Bound states of a network with eight attractive vertices and two leads

The wires are AB, AC, DF, DK, FG, FI, GH, IJ, IK, IL, JL of length 1; AD, BC, CE, FL, JM of length 2. Half-infinite leads start at H and L. A continuous ψ has the energy ∫ψ′² + Σαψ(vertex)², with α = −1 at A, B, C, E, G, H, I and K; α = 0 at D, F, J, L and M. Count the levels λ = −κ² below the continuum, and bound them.

Bounds on λ and κ are rounded outwards (lower ones down, upper ones up), and for the supersolution κ coth κℓ is rounded down and κ/sinh κℓ up. Percentages and factors come from the printed bounds, and are rounded up.

For given vertex values, named after the vertices, the least energy is approached with ψ linear on the wires and nearly constant on the leads:

3A²/2 + B²/2 + C² + 5D²/2 − E²/2 + 7F²/2 + G² + 3I² + 5J²/2 + K² + 5L²/2 + M²/2 − 2AB − 2AC − AD − BC − CE − 2DF − 2DK − 2FG − 2FI − FL − 2GH − 2IJ − 2IK − 2IL − 2JL − JM
= −(1/2)(E + C)² + (1/2)(M − J)² + (1/2)(B − 2A − C)² + (C − 2A)² − (9/2)(A + D/9)² + (23/9)(D − 9F/23 − 9K/23)² + (G − F − H)² − (H + F)² + 2(J − I/2 − L/2)² + (14/23)(K − 9F/14 − 23I/14)² + (20/7)(F − 23I/40 − 7L/40)² − (7/80)(I + 143L/7)² + (269/7)L².

With four negative squares, there are exactly four negative levels.

Cutting every wire at its midpoint lowers all levels, and forcing ψ = 0 at a vertex's neighbours raises the lowest. Either way, each attractive vertex is left at the centre of a star, whose κ solves one equation.

vertex | cut star | pinned star
A | κ[2 tanh(κ/2) + tanh(κ)] = 1, κ ≤ 0.745 | unbound: Σ1/ℓ = 5/2 ≥ 1
B | κ[tanh(κ/2) + tanh(κ)] = 1, κ ≤ 0.888 | unbound: Σ1/ℓ = 3/2 ≥ 1
C | κ[tanh(κ/2) + 2 tanh(κ)] = 1, κ ≤ 0.67 | unbound: Σ1/ℓ = 2 ≥ 1
E | κ[tanh(κ)] = 1, κ ≤ 1.2 | κ[coth(2κ)] = 1, κ ≥ 0.957
G, K | κ[2 tanh(κ/2)] = 1, κ ≤ 1.044 | unbound: Σ1/ℓ = 2 ≥ 1
H | κ[1 + tanh(κ/2)] = 1, κ ≤ 0.739 | unbound: Σ1/ℓ = 1 ≥ 1
I | κ[4 tanh(κ/2)] = 1, κ ≤ 0.723 | unbound: Σ1/ℓ = 4 ≥ 1

So −1.44 ≤ λ₁ ≤ −0.915.

For given vertex values, the least energy plus κ²∫ψ² is a quadratic form. Its matrix Q has the diagonal α + κ×(leads) + Σκ coth κℓ and the off-diagonals −κ/sinh κℓ. At κ = 1.01, (κ coth κℓ, κ/sinh κℓ) is (1.318, 0.849) for ℓ = 1; (1.046, 0.273) for ℓ = 2. Rounded down and applied to (5, 5, 8, 2, 50, 1, 2, 2, 1, 1, 2, 1, 1), Q gives

A: 2.682×5 − 0.849×(5 + 8) − 0.273×2 = 1.827
B: 1.364×5 − 0.849×5 − 0.273×8 = 0.391
C: 2.410×8 − 0.849×5 − 0.273×(5 + 50) = 0.02
D: 3.682×2 − 0.273×5 − 0.849×(1 + 2) = 3.452
E: 0.046×50 − 0.273×8 = 0.116
F: 5.000×1 − 0.849×(2 + 2 + 1) − 0.273×1 = 0.482
G: 1.636×2 − 0.849×(1 + 2) = 0.725
H: 1.328×2 − 0.849×2 = 0.958
I: 4.272×1 − 0.849×(1 + 1 + 2 + 1) = 0.027
J: 3.682×1 − 0.849×(1 + 1) − 0.273×1 = 1.711
K: 1.636×2 − 0.849×(2 + 1) = 0.725
L: 4.692×1 − 0.273×1 − 0.849×(1 + 1) = 2.721
M: 1.046×1 − 0.273×1 = 0.773

Such a positive vector with no negative row (a supersolution) makes Q positive semidefinite, so λ₁ ≥ −1.0201. In general Q has one negative pivot for each level below −κ². Take the pivots from A to M.

At κ = 1.004 they are 2.67, 1.09, 1.85, 3.63, 8.8×10⁻⁵, 4.55, 1.47, 0.829, 4.08, 3.49, 0.917, 4.05, 1.02, and at 1.003 the negative one is E's −0.00097, so −1.0081 ≤ λ₁ ≤ −1.0060.
At κ = 0.69 they are 2.09, 0.528, 0.160, 1.94, −1.53, 3.94, 1.09, 0.059, 2.78, 2.78, 0.328, 0.242, 0.312, and at 0.689 the negative ones are E's −1.7 and L's −0.11, so −0.4761 ≤ λ₂ ≤ −0.4747.
At κ = 0.628 they are 2.00, 0.427, −0.447, 3.49, 0.015, 2.82, 0.945, −0.174, 3.65, 2.75, 0.049, 2.25, 0.637, and at 0.627 the negative ones are C's −0.46, H's −0.30 and K's −0.37, so −0.3944 ≤ λ₃ ≤ −0.3931.
At κ = 0.362 they are 1.67, 0.055, −18.8, 2.74, −0.411, 3.37, 0.803, −0.788, 2.94, 2.35, 0.278, 0.378, 0.013, and at 0.361 the negative ones are C's −19, E's −0.41, H's −0.79 and M's −0.0093, so −0.13105 ≤ λ₄ ≤ −0.13032.

Against those upper bounds, κ² of the deepest cut stars overstates the binding energies by at most 44%, a factor of 2.3, a factor of 2.8 and a factor of 6.1, and the supersolution, with κ set just above the numerical ground state's, overstates the first by at most 1.5%.